Magnetization steps of spins 3/2 on a ring of 7 with one edge capped

All 8 sites have spin s = 3/2. H = Σ J Sᵢ·Sⱼ over 9 bonds:
J = 3 on 1–7, 1–8, 2–3, 2–8, 3–4, 4–5, 5–6, 6–7
J = 1 on 1–2
Bound the lowest energy E(S) of each total spin. With M the total Sᶻ, which M are provably the ground state's in H − hM?

Bounds on E(S) are rounded outwards (lower ones down, upper ones up). Gaps, steps and percentages come from the printed numbers.

The polarized state has E(12) = 2.25 + 8×6.75 = 56.25. A magnon Σ uᵢS⁻ᵢ lowers this by ε if εuᵢ = Σⱼ J sⱼ(uᵢ − uⱼ). Here Σⱼ J sⱼ is 10.5 on {1,2} and 9 on {3…8}, which leads to ε(ε − 9)(ε − 18)(ε² − 18ε + 81/2)(ε³ − 30ε² + (513/2)ε − 2187/4) = 0. The largest ε is 18. With each spin split into 2s spins 1/2, magnons are bosons whose hard cores and SᶻSᶻ repulsion (J > 0) only raise the energy, so E(12 − k) ≥ 56.25 − 18k, and ε is the saturation field. A mode with this ε has u = 1 on {1,2,4,6} and −1 on {3,5,7,8}.

For S = 3, split H − 1.4M into solvable pieces, whose minima add up to a lower bound. S(A) sums the spins on the sites A, and a ⊗ b → c gives the sizes of two spins and of their sum. M′ is a piece's own M:
  0.7 S₃·S₄ − 0.7M′ is least at 3/2 ⊗ 3/2 → 0: 0.7×(−3.75) − 0.7×0 = −2.625; likewise S₆·S₇
  2 S₁·S(7,8) is least at 3/2 ⊗ 3 → 3/2: 2×(−6) = −12; likewise S₂·S(3,8)
  S₃·S(2,4) is least at 3/2 ⊗ 3 → 3/2: −6; likewise S₇·S(1,6)
  1.3 S₄·S(3,5) − 0.7M′ is least at 3/2 ⊗ 3 → 3/2: 1.3×(−6) − 0.7×(3/2) = −8.85; likewise S₆·S(5,7)
  1.7 S₅·S(4,6) is least at 3/2 ⊗ 3 → 3/2: 1.7×(−6) = −10.2
  0.5 S(1,2,8)² − 1.4M′ is least at spin 1/2: 0.5×0.75 − 1.4×(1/2) = −0.325
Bonds in several pieces get their full J: 2 + 1 = 3 on 1–7, 1–8; 1.3 + 1 + 0.7 = 3 on 3–4; 1.7 + 1.3 = 3 on 4–5 (and bonds equivalent by symmetry). The pieces' fields total 1.4 on 1, 2, 8; 2×0.7 = 1.4 on 3…7. Subtract the squares' s(s+1) terms, 5.625. The sum is −2×2.625 − 2×12 − 2×6 − 2×8.85 − 10.2 − 0.325 − 5.625 = −75.1, so at M = S, E(S) ≥ −75.1 + 1.4S.

A moment bound minimizes ⟨H⟩ requiring only ⟨O†O⟩ ≥ 0 for spin polynomials O of a given degree (at degree 3, scalars and vectors on connected sites), and that S² acts as S(S+1) in the moments used. From degree 2 it also uses two facts about a sector's lowest state: ⟨[H, Sᵢ·Sⱼ×Sₖ]⟩ = 0, and ⟨[O, [H, O]]⟩ ≥ 0 for O = Σ c Sᵢ·Sⱼ. At S = 3 the sizes are 16 (<0.1 s), 230 (0.1 s) and 660 (0.3 s) moments. Certified bounds on E(S), with the pieces retuned for each S:
S | multiplets | magnons ≥ | pieces ≥ | degree 1 ≥ | degree 2 ≥ | degree 3 ≥ | trial ≤
11 | 7 | 38.250 | 37.500 | 12.749 | 37.545 | 38.241 | 38.250
10 | 28 | 20.250 | 18.750 | −3.751 | 20.328 | 21.071 | 21.238
9 | 84 | 2.250 | 0.750 | −18.751 | 4.608 | 5.412 | 5.674
8 | 202 | −15.750 | −16.250 | −32.251 | −9.605 | −8.771 | −8.455
7 | 406 | −33.750 | −29.383 | −44.251 | −22.299 | −21.471 | −21.136
6 | 700 | −51.750 | −41.750 | −54.751 | −33.464 | −32.673 | −32.337
5 | 1044 | −69.750 | −53.750 | −63.751 | −43.083 | −42.362 | −42.036
4 | 1351 | −87.750 | −64.550 | −71.251 | −51.136 | −50.517 | −50.215
3 | 1505 | −105.750 | −70.875 | −77.251 | −57.598 | −57.102 | −56.834
2 | 1400 | −123.750 | −71.250 | −81.751 | −62.440 | −62.068 | −61.841
1 | 1000 | −141.750 | −71.250 | −84.751 | −65.658 | −65.365 | −65.208
0 | 364 | −159.750 | −71.250 | −86.251 | −67.253 | −66.965 | −66.893

Relative to the spectrum's width, about 56.25 + 66.893 = 123.143, the worst gaps to the trial energies are 75% for magnons (at S = 0), 12% for pieces (at S = 4), 21% for degree 1 (at S = 11), 0.94% for degree 2 (at S = 7) and 0.27% for degree 3 (at S = 6).

M = S is lowest wherever its trial energy − hS is below the lower bound − hS′ of every other spin S′. That proves these steps below saturation:
  M = 0 between h = 0 and −65.365 + 66.893 = 1.528
  M = 1 between h = −65.208 + 66.965 = 1.757 and −62.068 + 65.208 = 3.14
  M = 2 between h = −61.841 + 65.365 = 3.524 and −57.102 + 61.841 = 4.739
  M = 3 between h = −56.834 + 62.068 = 5.234 and −50.517 + 56.834 = 6.317
  M = 4 between h = −50.215 + 57.102 = 6.887 and −42.362 + 50.215 = 7.853
  M = 5 between h = −42.036 + 50.517 = 8.481 and −32.673 + 42.036 = 9.363
  M = 6 between h = −32.337 + 42.362 = 10.025 and −21.471 + 32.337 = 10.866
  M = 7 between h = −21.136 + 32.673 = 11.537 and −8.771 + 21.136 = 12.365
  M = 8 between h = −8.455 + 21.471 = 13.016 and 5.412 + 8.455 = 13.867
  M = 9 between h = 5.674 + 8.771 = 14.445 and 21.071 − 5.674 = 15.397
  M = 10 between h = 21.238 − 5.412 = 15.826 and 38.25 − 21.238 = 17.012
  M = 11 between h = 38.25 − 21.071 = 17.179 and 56.25 − 38.25 = 18
The widest of these, at M = 0, spans 8.5% of the saturation field.